The 4fσ level of NBe¹⁰⁺ at R = 3 bohr

An electron in ℝ³ has H = −½Δ − 7/r_A − 4/r_B in atomic units, with A and B fixed 3 apart. In ξ = (r_A+r_B)/3 and η = (r_B−r_A)/3, 4fσ has axial angular momentum m = 0, no node in ξ and 3 nodes in η. We enclose the 4fσ eigenvalue E.

Bounds are rounded outwards (lower ones down, upper ones up). Gaps and percentages come from the printed numbers, unless stated otherwise.

At R = 0 the level is the 4f state of charge 11, at −121/32. 1sσ, 2pσ, 3dσ and 4fσ never cross, so at large R they end at −49/2 (n = 1 on A), −8 (n = 1 on B), −49/8 (n = 2 on A) and −49/18 (n = 3 on A), 4fσ with parabolic numbers n₁ = 0, n₂ = 2.

With E = −(2/9)p², 2r_Ar_B(H−E) splits into
X = −∂(ξ²−1)∂ + p²(ξ²−1) − 33ξ on ξ > 1 and Y = −∂(1−η²)∂ + p²(1−η²) − 9η on |η| < 1.
Let α be X's lowest eigenvalue, and β Y's fourth. Both grow with p, and they cancel at the p of 4fσ. So any p and λ with α ≥ λ ≥ −β prove E ≥ −(2/9)p², and the reverse inequalities prove the reverse.

For a lower bound take p = 4.82 and λ = −26.3, and put ν = 33/2p = 825/241 and x = 9.64(ξ−1). Expand in Laguerre functions, f = e^(−x/2) Σ cₖLₖ(x). X is the diagonal 19.28(k+1/2) − ν(ν−1) − 33, plus D†D with D = x d/dx + x/2 − 584/241. D†D is a sum of squares that link neighbouring k. Dropping the squares that reach k ≥ 2 can only lower X + 26.3. It leaves a diagonal tail ≥ 33.2 and this form, exact in the proof and rounded here:
−5.355c₀² + 13.92c₁² + (2.423c₀ + c₁)².
Gaussian elimination, here and below on the exact form, gives the pivots 0.517 (c₀), 3.56 (c₁). Each negative one counts an eigenvalue under λ, and with no negative pivot, α ≥ −26.3.

On series Σ (2l+1)uₗPₗ(η) of Legendre polynomials, Y − 26.3 has the form Σ [(2l+1)(l²+l−35.3)uₗ² + 9(l+1)(uₗ−uₗ₊₁)² + 23.2324(l+1)(l+2)(uₗ−uₗ₊₂)²/(2l+3)]. Dropping the squares that reach l ≥ 9 leaves a tail ≥ 54.7 and this symmetric 9×9 band matrix:
l | diagonal | to l+1 | to l+2 | pivot
0 | −10.81 | −9 | −15.49 | −10.8
1 | −45.02 | −18 | −27.88 | −37.5
2 | −46.18 | −27 | −39.83 | −23.3
3 | −20.59 | −36 | −51.63 | 23.2
4 | 46.49 | −45 | −63.36 | 114
5 | 167.4 | −54 | −75.06 | 40.7
6 | 354.2 | −63 | −86.73 | 183
7 | 520.6 | −72 | – | 162
8 | 782.6 | – | – | 570
With 3 negative pivots, β ≥ 26.3 and E ≥ −(2/9)(4.82)² ≥ −5.163.

For an upper bound keep every square, but set the coefficients with k ≥ 2 or l ≥ 9 to zero, which can only raise α and β. At p = 4.78, λ = −26.2 and ν = 825/239, X + 26.2 gives
−5.704c₀² + 13.42c₁² + (2.452c₀ + c₁)² + (1.452c₁)²,
which is about −0.28 at (c₀, c₁) = (5, −1), so α < −26.2. Y − 26.2 gives Σ [(2l+1)(l²+l−35.2)uₗ² + 9(l+1)(uₗ−uₗ₊₁)² + 22.8484(l+1)(l+2)(uₗ−uₗ₊₂)²/(2l+3)]:
l | diagonal | to l+1 | to l+2 | pivot
0 | −10.97 | −9 | −15.23 | −11.0
1 | −45.18 | −18 | −27.42 | −37.8
2 | −46.60 | −27 | −39.17 | −24.6
3 | −21.21 | −36 | −50.77 | 20.2
4 | 45.68 | −45 | −62.31 | 108
5 | 166.4 | −54 | −73.82 | 21.0
6 | 353.0 | −63 | −85.30 | 18.3
7 | 617.6 | −72 | – | −6025
8 | 972.1 | – | – | 1035
With 4 negative pivots, β < 26.2 and E < −5.077.

Keeping N Laguerre and L Legendre terms, and tuning p, gives these bounds on E. The spreads are the distances between the two bounds on α, and on β, at the true p.
N | L | α spread | β spread | lower | upper | gap/(−E) | time
0 | 0 | – | – | −50.4 | none | – | 6 ms
2 | 5 | 0.05 | 7 | −9.13 | −4.79 | 85% | 8 ms
2 | 7 | 0.05 | 0.9 | −5.30 | −5.08 | 4.3% | 7 ms
2 | 9 | 0.05 | 0.02 | −5.127 | −5.110 | 0.33% | 8 ms
3 | 11 | 3×10⁻⁵ | 0.0002 | −5.111875 | −5.111829 | 0.00090% | 7 ms
4 | 13 | 2×10⁻⁸ | 6×10⁻⁷ | −5.11183243 | −5.11183229 | 2.7×10⁻⁶% | 9 ms
The first row, with no squares, solves 2p + 16.5/p − 272.25/p² = 30. With long cuts but one whole group of squares omitted, the bound is −23.7 without p²(1−η²) (364% too low), −8.46 without 9(1−η) (65% too low) and −6.11 without D†D (20% too low).

Uncertified, the eigenfunctions of X and Y for 4fσ have ⟨ξ⟩ = 1.140, ⟨ξ²⟩ = 1.318, ⟨η⟩ = −0.162 and ⟨η²⟩ = 0.311. So ⟨1/r_A⟩ = (2/3)(1.140 − 0.162)/(1.318 − 0.311) = 0.647, ⟨1/r_B⟩ = (2/3)(1.140 + 0.162)/(1.318 − 0.311) = 0.862. Their unrounded values give ⟨−½Δ⟩ = 2.87 and, by the virial theorem, dE/dR = 0.75.

Changing the number of η nodes from 3, cuts that reach a gap of 0.01% before rounding give:
level | ξ, η nodes | p | N | L | E
1sσ | 0, 0 | 11 | 2 | 13 | [−25.835, −25.833]
2pσ | 0, 1 | 6.8 | 2 | 10 | [−10.340, −10.338]
3dσ | 0, 2 | 5.9 | 3 | 11 | [−7.6846, −7.6841]
4fσ | 0, 3 | 4.8 | 3 | 10 | [−5.1122, −5.1118]
5gσ | 0, 4 | 4.0 | 4 | 11 | [−3.6053, −3.6052]